Bounding an observable with 2-RDM conditions: 6 electrons in 5 orbitals of B₃⁻ as a flat ring with equal angles and spacing 2.35 Å

B₃⁻, as a flat ring with equal angles and spacing 2.35 Å. We keep 6 electrons in 5 atom-centred combinations of RHF/6-31G orbitals, and freeze the other 10. They are 1 = s(B2), 2 = s(B3), 3 = p(B1), 4 = p(B2), 5 = p(B3).

H = Σ h_pq E_pq + ½ Σ (pq|rs)(E_pq E_rs − δ_qr E_ps), where E_pq = a_p†a_q + b_p†b_q, and a and b annihilate up and down electrons. Our bounds are for this finite model, defined by these rounded integrals, with h_pq = h_qp, (pq|rs) = (qp|rs) = (rs|pq) and all others zero. All energies are in millihartree.
h11 = −1578, h22 = −1578, h33 = −988, h44 = −1380, h55 = −1380, h12 = −7, h34 = −28, h35 = −28, h45 = −7
(11|11) = 464, (11|22) = 186, (11|33) = 194, (11|44) = 433, (11|55) = 194, (22|22) = 464, (22|33) = 194, (22|44) = 194, (22|55) = 433, (33|33) = 461, (33|44) = 208, (33|55) = 208, (44|44) = 462, (44|55) = 208, (55|55) = 462
(12|12) = 3, (13|13) = 1, (14|14) = 86, (15|15) = 1, (23|23) = 1, (24|24) = 1, (25|25) = 86, (34|34) = 2, (35|35) = 2, (45|45) = 2
(11|12) = 2, (11|34) = −10, (11|35) = 2, (11|45) = −10, (22|12) = 2, (22|34) = 2, (22|35) = −10, (22|45) = −10, (33|12) = −10, (33|34) = −9, (33|35) = −9, (33|45) = 3, (44|12) = −1, (44|34) = −9, (44|35) = 3, (44|45) = −9, (55|12) = −1, (55|34) = 3, (55|35) = −9, (55|45) = −9
(13|14) = −3, (13|25) = −1, (14|15) = −3, (14|23) = −1, (14|24) = −1, (14|25) = 9, (15|25) = −1, (23|25) = −3, (24|25) = −3, (34|35) = 1, (34|45) = 1, (35|45) = 1

We want two-sided bounds on A = E53, the bond order between p(B1) and p(B3), in the lowest singlet. Which conditions matter for it? The variational 2-RDM (two-electron reduced density matrix) lower bound, or bootstrap, is a semidefinite program. Its unknowns are the one- and two-body moments (expectation values), and it minimizes ⟨H⟩ under conditions that the true state meets. The moments that it finds, the minimizer, need not be those of any state. They can be taken real, and averaged over spin rotations and the changes of orbitals' signs that leave H unchanged. We start with the sum rules ⟨N⟩ = 6, ⟨E_pq N⟩ = 6⟨E_pq⟩ and ⟨S²⟩ = 0, and with ⟨O†O⟩ ≥ 0 for every O that removes two electrons (the P condition), adds two (Q) or moves one (G). To bound A, we minimize ⟨A⟩ or ⟨−A⟩ instead, with the ceiling ⟨H⟩ ≤ −4999.38, which is just above the energy of CI in the configurations 22110, 22101, 22011, 22200, 22020, 22002, 02121, 20112, 02220, 20202, 20022 and 02022. We build several such CI states with the help of the exact eigenvector, and pick one with a small error. At each step we try further conditions, going on to larger ones, up to a limit, if none gains much. We shortlist them by their results, and from that list keep the cheapest that narrows the range at least nine tenths as much as the best. Tables also give the gain in the energy bound.

For orbital 1, say, α1 = a1†a1, β1 = b1†b1, α1′ = 1 − α1, n1 = E11, m1 = 2 − n1, q1 = n1 − 1, S1 is its spin, and z1 and s1 project on zero and single occupation. A configuration lists the number of electrons in each orbital. We compare with a trial state, here the lowest singlet eigenvector, at −4999.716. Its main configurations, with their weights rounded down, are 22110 30.5%, 22101 30.5%, 22011 24.9%, 22200 4.5%, 22020 3.7%, 22002 3.7%. Numbers are computed in floating point unless they are called proved. Proved bounds are rounded outwards. Unproved energies and gains can be off by 1 in their last digit, as we round them so that they add up. Working uses the printed numbers, an expectation value given without working uses the unrounded moments, and a 0 may be a small number rounded.

The trial state has ⟨A⟩ = 0.6010. Adding λA to H, made Hermitian, would change its energy by λ⟨A⟩ − ½χλ² to second order, with χ = 0.986 per hartree. So actual states with a small extra energy g can shift ⟨A⟩ by about √(2χg). P, Q and G bound the energy by −5003.819, which is g = 4.439 below the ceiling, and that suggests a range of ±0.0936. Diagonalizing H + λA for all λ shows that actual singlet states within that g shift it by −0.1002 and +0.0913 at most.

Step 1. The range is 0.4898 to 0.6852, a width of 0.1954. We always look at the end that is further from the trial state's value. Here that is the lower end, the minimizer of ⟨A⟩. We show a few of the moments, rounded, in units of 10⁻⁴. We mostly pick ones that differ a lot from the trial state's, or that A or a test below depends on.
moment | meaning | trial state | minimizer
q5 | excess electrons in p(B3) | −3406 | −3867
s3 | p(B1) singly occupied | 6266 | 7161
m2q5 | holes in s(B3) times excess electrons in p(B3) | 196 | 521
S3·S4 | spin correlation of p(B1) and p(B2) | −2349 | −2793
E53 | an electron from p(B1) to p(B3) | 6010 | 4898
E52² | a pair from s(B3) to p(B3) | −1224 | −1760
E54n5 | an electron from p(B2) to p(B3), times electrons in p(B3) | 1368 | 749
Against the trial state, the minimizer changes the terms of H that move no electrons by −6.91. Among the others, it saves most on moving a pair from s(B3) to p(B3) (−4.61), then a pair from s(B2) to p(B2) (−1.76).

In the first two steps we search separately for broken equations ⟨[H, E_pq]⟩ = 0, and may reserve a numbered test for one of them, even if other kinds of test promise more. To find the other numbered tests, we scan thousands of simple inequalities at the minimizer, and pick a few that it breaks, favouring short ones with a large estimated gain.

(1) An eigenstate's energy doesn't change to first order when p(B2) is rotated into p(B3), so ⟨[H, E54]⟩ = 0. We write out the commutator's largest terms, with the moments as plain numbers, and add the others last.
⟨[H, E54]⟩ = ⟨−250 E54 + 250 E54m4 − 61 E43 + 61 E53 + 250 E54n5 + 47.5 q5 − 47.5 q4 + …⟩ = −250(0.5463) + 250(0.4073) − 61(0.5856) + 61(0.4898) + 250(0.0749) + 47.5(−0.3867) − 47.5(−0.283) + 4.19 ≈ −22.6, which is impossible.

(2) X = m2 − q5, or 3 less the electrons in s(B3) and p(B3), takes integer values, so X² ≥ X.
⟨X⟩ = ⟨m2 − q5⟩ = 546 − (−3867) = 4413
⟨X²⟩ = ⟨1 + m2 + 2 z2 − s5 − 2 m2q5⟩ = 10000 + 546 + 2(191) − 5671 − 2(521) = 4215
⟨½X(X − 1)⟩ = ½(4215) − ½(4413) = −99, which is impossible. The trial state gives 382.

Erdahl's T1 condition is ⟨O†O + OO†⟩ ≥ 0 for any sum O of products of three annihilators. The three-body terms cancel.
(3) This tests the amplitude for moving a pair from p(B1) to p(B3) with the T1 operators u = a2a5b5 and v = a2a3b3, writing (u,v) for ⟨u†v + vu†⟩.
(u,u) = ⟨α2α5β5 + α2′α5′β5′⟩ = ⟨½ + ½ q5 − ½ s5 − ½ m2q5⟩ = 5000 + ½(−3867) − ½(5671) − ½(521) = −29.5, which is already impossible
(v,v) = ⟨α2α3β3 + α2′α3′β3′⟩ = ⟨½ + ½ q3 − ½ s3 − ½ m2q3⟩ = 5000 + ½(−2335) − ½(7161) − ½(49) = 227.5
(u,v) = ⟨a5†b5†b3a3⟩ = ⟨½ E53²⟩ = ½(369) = 184.5
For O = 2u − v, (O,O) = 4(−29.5) + 227.5 − 4(184.5) = −628.5, which is impossible. The trial state gives 325.

Three sets in braces give the orbitals for each of O's three factors. Doublet or quartet limits O to that spin. We can ask that a few orbitals have a positive reduced density matrix, with only the electron numbers and spins that the other orbitals can complete. Its higher moments are new unknowns, shared with any other condition on those orbitals. The Brillouin conditions are ⟨[H, E_pq]⟩ = 0, which holds in any eigenstate.
A condition's cost is its number of Lagrange multipliers: one for an equation or inequality, and r(r + 1)/2 for each spin block with r rows, which makes 1000 for P, Q and G.
To search for good orbitals for a type of condition, we estimate the gains of many choices for the end that we look at, solve with up to three of the most promising, and list the best for that end. Other candidates may just take the orbitals of a numbered test. In all we solve with 8 conditions, and list 7.
condition | cost | energy gain | least ⟨A⟩ | greatest ⟨A⟩ | width
(1) alone | 1 | 0.000 | 0.5056 | 0.6594 | 0.1538
(2) alone | 1 | 0.000 | 0.4924 | 0.6852 | 0.1928
(3) alone | 1 | 0.147 | 0.5057 | 0.6852 | 0.1795
Brillouin conditions | 10 | 0.000 | 0.5108 | 0.6489 | 0.1381
doublet T1 on {4,5}{4,5}{1,2,5} | 55 | 1.951 | 0.5299 | 0.6699 | 0.1400
T1 on {4,5}{4,5}{1,2,5} | 58 | 1.951 | 0.5299 | 0.6699 | 0.1400
density matrix of {2,3,5} | 91 | 1.901 | 0.5240 | 0.6654 | 0.1414
The Brillouin conditions close 0% of the energy gap, but 29% of the range. We keep the Brillouin conditions.

Step 2. We look at the lower end, the minimizer of ⟨A⟩.
moment | meaning | trial state | minimizer
q3 | excess electrons in p(B1) | −2791 | −1994
s3 | p(B1) singly occupied | 6266 | 7443
s5 | p(B3) singly occupied | 5630 | 6090
E53 | an electron from p(B1) to p(B3) | 6010 | 5108
E52² | a pair from s(B3) to p(B3) | −1224 | −1686

(4) This tests the amplitude for moving an electron from p(B1) to p(B3) with the T1 operators u = a2a5b5 and v = a2b3a5.
(u,u) = ⟨α2α5β5 + α2′α5′β5′⟩ = ⟨½ + ½ q5 − ½ s5 − ½ m2q5⟩ = 5000 + ½(−3321) − ½(6090) − ½(559) = 15
(v,v) = ⟨α2β3α5 + α2′β3′α5′⟩ = ⟨¼ + ¼ q3 + ¼ q5 − ¼ m2q3 − ¼ m2q5 + ¼ q3q5 − ⅓ S2·S3 + ⅓ S2·S5 − ⅓ S3·S5⟩ = 2500 + ¼(−1994) + ¼(−3321) − ¼(33) − ¼(559) + ¼(−131) − ⅓(−147) + ⅓(4) − ⅓(−2804) = 1975.5
(u,v) = ⟨b5†b3α2′ − b5†b3α5⟩ = ⟨−½ E53n5 + ⅓ E53m2 − ⅙ E52E23⟩ = −½(1170) + ⅓(−101) − ⅙(−43) = −611.5
For O = 4u + v, (O,O) = 16(15) + 1975.5 + 8(−611.5) = −2676.5, which is impossible. The trial state gives 1517.

T2 is like T1, but for products of a creator followed by two annihilators.
(5) This tests the amplitude for moving an electron from p(B1) to p(B2) with the T2 operators u = b3†a2a5, v = b4†a2a5 and w = b5†a2a4.
(u,u) = ⟨α2β3′α5 + α2′β3α5′⟩ = ⟨¼ − ¼ q3 + ¼ q5 + ¼ m2q3 − ¼ m2q5 − ¼ q3q5 + ⅓ S2·S3 + ⅓ S2·S5 + ⅓ S3·S5⟩ = 1087
(v,v) = ⟨α2β4′α5 + α2′β4α5′⟩ = ⟨¼ − ¼ q4 + ¼ q5 + ¼ m2q4 − ¼ m2q5 − ¼ q4q5 + ⅓ S2·S4 + ⅓ S2·S5 + ⅓ S4·S5⟩ = 1867
(w,w) = ⟨α2α4β5′ + α2′α4′β5⟩ = ⟨¼ + ¼ q4 − ¼ q5 − ¼ m2q4 + ¼ m2q5 − ¼ q4q5 + ⅓ S2·S4 + ⅓ S2·S5 + ⅓ S4·S5⟩ = 2034
(u,v) = ⟨b4†b3α2′ − b4†b3α5⟩ = ⟨−⅓ E43 + ⅓ E43m2 − ⅓ E43q5 − ⅙ E42E23 − ⅙ E53E45⟩ = −1377
(u,w) = ⟨−a5†b5†b3a4⟩ = ⟨−½ E53E54⟩ = −574
(v,w) = ⟨−a5†b5†b4a4⟩ = ⟨−½ E54²⟩ = −222
For O = 3u + 2v + w, (O,O) = 9(1087) + 4(1867) + 2034 + 12(−1377) + 6(−574) + 4(−222) = −1571, which is impossible. The trial state gives 1685.

Braces limit O to some orbitals. A triangle inequality says that the probabilities of an occupation pattern on three spin orbitals and of its opposite have a nonnegative sum.
We solve with 12 conditions, and list 8.
condition | cost | energy gain | least ⟨A⟩ | greatest ⟨A⟩ | width
(4) alone | 1 | 0.073 | 0.5307 | 0.6489 | 0.1182
(5) alone | 1 | 0.000 | 0.5181 | 0.6489 | 0.1308
T2 on {3,4} | 39 | 0.208 | 0.5148 | 0.6485 | 0.1337
quartet T1 | 55 | 0.000 | 0.5108 | 0.6489 | 0.1381
quartet T2 on {3,4}†{2,4,5}{3,4,5} | 78 | 1.779 | 0.5338 | 0.6392 | 0.1054
T2 on {3,4,5}†{3,4}{3,4} | 84 | 0.956 | 0.5329 | 0.6475 | 0.1146
T2 on {3,4,5}†{2}{4,5} | 99 | 0.402 | 0.5217 | 0.6480 | 0.1263
all triangle inequalities | 240 | 0.000 | 0.5108 | 0.6489 | 0.1381
We keep quartet T2 on {3,4}†{2,4,5}{3,4,5}.

Step 3. We look at the lower end, the minimizer of ⟨A⟩.
moment | meaning | trial state | minimizer
s3 | p(B1) singly occupied | 6266 | 7155
s5 | p(B3) singly occupied | 5630 | 5927
S3·S5 | spin correlation of p(B1) and p(B3) | −2349 | −2669
E53 | an electron from p(B1) to p(B3) | 6010 | 5338
E52² | a pair from s(B3) to p(B3) | −1224 | −1582

(6) This tests the amplitude for moving an electron from p(B2) to p(B3) with the T2 operators u = b5†a3a4 and v = b5†a3a5.
(u,u) = ⟨α3α4β5′ + α3′α4′β5⟩ = ⟨¼ + ¼ q3q4 − ¼ q3q5 − ¼ q4q5 + ⅓ S3·S4 + ⅓ S3·S5 + ⅓ S4·S5⟩ = 2500 + ¼(−494) − ¼(−111) − ¼(−12) + ⅓(−2618) + ⅓(−2669) + ⅓(−1683) ≈ 84
(v,v) = ⟨α3α5β5′ + α3′α5′β5⟩ = ⟨½ s5 + ⅔ S3·S5⟩ = ½(5927) + ⅔(−2669) ≈ 1184
(u,v) = ⟨a5†a4α3 − a5†a4β5⟩ = ⟨⅙ E54 − ½ E54n5 + ⅙ E54q3 − ⅙ E34E53⟩ = ⅙(5392) − ½(1018) + ⅙(−2108) − ⅙(3428) = −533
For O = 2u + v, (O,O) = 4(84) + 1184 + 4(−533) = −612, which is impossible. The trial state gives 51.

(7) This tests the amplitude for moving an electron from p(B2) to p(B3) with the T1 operators u = a2a5b5, v = a2a4b5 and w = a2b4a5.
(u,u) = ⟨α2α5β5 + α2′α5′β5′⟩ = ⟨½ + ½ q5 − ½ s5 − ½ m2q5⟩ = 126
(v,v) = ⟨α2α4β5 + α2′α4′β5′⟩ = ⟨¼ + ¼ q4 + ¼ q5 − ¼ m2q4 − ¼ m2q5 + ¼ q4q5 + ⅓ S2·S4 − ⅓ S2·S5 − ⅓ S4·S5⟩ = 1247
(w,w) = ⟨α2β4α5 + α2′β4′α5′⟩ = ⟨¼ + ¼ q4 + ¼ q5 − ¼ m2q4 − ¼ m2q5 + ¼ q4q5 − ⅓ S2·S4 + ⅓ S2·S5 − ⅓ S4·S5⟩ = 1248
(u,v) = ⟨−a5†a4α2′ + a5†a4β5⟩ = ⟨½ E54n5 − ⅙ E54m2 − ⅙ E52E24⟩ = 524
(u,w) = ⟨b5†b4α2′ − b5†b4α5⟩ = ⟨−½ E54n5 + ⅓ E54m2 − ⅙ E52E24⟩ = −515
(v,w) = ⟨−a4†b5†b4a5⟩ = ⟨⅔ S4·S5⟩ = −1122
For O = 4u − v + w, (O,O) = 16(126) + 1247 + 1248 − 8(524) + 8(−515) − 2(−1122) = −1557, which is impossible. The trial state gives 291.

We solve with 10 conditions, and list 6.
condition | cost | energy gain | least ⟨A⟩ | greatest ⟨A⟩ | width
(6) with any coefficients | 3 | 0.309 | 0.5443 | 0.6388 | 0.0945
T1 on {2}{5}{4,5} | 7 | 0.477 | 0.5505 | 0.6392 | 0.0887
doublet T2 on {4,5} | 36 | 0.028 | 0.5359 | 0.6392 | 0.1033
quartet T2 on {5}†{1,3,4,5}{2,3,4,5} | 55 | 0.385 | 0.5473 | 0.6388 | 0.0915
T1 on {3,4}{3,4}{1,2,4} | 58 | 1.616 | 0.5634 | 0.6280 | 0.0646
density matrix of {3,4,5} | 91 | 1.545 | 0.5637 | 0.6266 | 0.0629
We keep T1 on {3,4}{3,4}{1,2,4}.

Step 4. We look at the lower end, the minimizer of ⟨A⟩.
moment | meaning | trial state | minimizer
s3 | p(B1) singly occupied | 6266 | 6707
s5 | p(B3) singly occupied | 5630 | 5809
S3·S5 | spin correlation of p(B1) and p(B3) | −2349 | −2565
E53 | an electron from p(B1) to p(B3) | 6010 | 5634
E52² | a pair from s(B3) to p(B3) | −1224 | −1415

(8) This tests the amplitude for moving an electron from p(B2) to p(B3) with the T1 operators u = a2a5b5, v = a2a4b5 and w = a2b3a5.
(u,u) = ⟨α2α5β5 + α2′α5′β5′⟩ = ⟨½ + ½ q5 − ½ s5 − ½ m2q5⟩ = 240
(v,v) = ⟨α2α4β5 + α2′α4′β5′⟩ = ⟨¼ + ¼ q4 + ¼ q5 − ¼ m2q4 − ¼ m2q5 + ¼ q4q5 + ⅓ S2·S4 − ⅓ S2·S5 − ⅓ S4·S5⟩ = 1247
(w,w) = ⟨α2β3α5 + α2′β3′α5′⟩ = ⟨¼ + ¼ q3 + ¼ q5 − ¼ m2q3 − ¼ m2q5 + ¼ q3q5 − ⅓ S2·S3 + ⅓ S2·S5 − ⅓ S3·S5⟩ = 1718
(u,v) = ⟨−a5†a4α2′ + a5†a4β5⟩ = ⟨½ E54n5 − ⅙ E54m2 − ⅙ E52E24⟩ = 587
(u,w) = ⟨b5†b3α2′ − b5†b3α5⟩ = ⟨−½ E53n5 + ⅓ E53m2 − ⅙ E52E23⟩ = −690
(v,w) = ⟨−a4†b5†b3a5⟩ = ⟨−⅙ E43 − ⅙ E43q5 − ⅓ E53E45⟩ = −1359
For O = 11u − 3v + 2w, (O,O) = 121(240) + 9(1247) + 4(1718) − 66(587) + 44(−690) − 12(−1359) = −5659, which is impossible. The trial state gives 1757.

T2′ extends T2 by letting each of its two squares add its own single annihilators, on any of the same orbitals, to O. The stability condition is ⟨[O†, [H, O]]⟩ ≥ 0 for every combination O of the E_pq, which keeps N and S and so can't lower the energy.
We solve with 11 conditions, and list 7.
condition | cost | energy gain | least ⟨A⟩ | greatest ⟨A⟩ | width
(8) with any coefficients | 6 | 0.153 | 0.5694 | 0.6264 | 0.0570
T2′ on {5}†{3}{4,5} | 58 | 0.080 | 0.5704 | 0.6280 | 0.0576
density matrix of {3,4,5} | 91 | 0.320 | 0.5741 | 0.6237 | 0.0496
(8) for every choice of orbitals | 120 | 0.086 | 0.5698 | 0.6280 | 0.0582
T1 on {2,3,4,5} | 220 | 0.392 | 0.5747 | 0.6230 | 0.0483
density matrices of {2,3,5}, {2,4,5} and {3,4,5} | 273 | 0.545 | 0.5789 | 0.6199 | 0.0410
stability condition | 325 | 0.000 | 0.5634 | 0.6280 | 0.0646
We keep the density matrices of {2,3,5}, {2,4,5} and {3,4,5}.

For comparison, we add whole conditions to P, Q and G in place of ours.
condition | cost | energy gap | width | width with the Brillouin conditions too
all of T1 | 875 | 0.276 | 0.0698 | 0.0456
all of T2′ | 10455 | 0.099 | 0.0589 | 0.0385

For the conditions that we kept, the Lagrange multipliers write A and −A as constants plus terms with nonnegative expectation values (sum-of-squares certificates, too long to print). Rounding them and the trial state, checking in exact arithmetic and rounding the result outwards proves 0.5789 ≤ ⟨A⟩ ≤ 0.6200.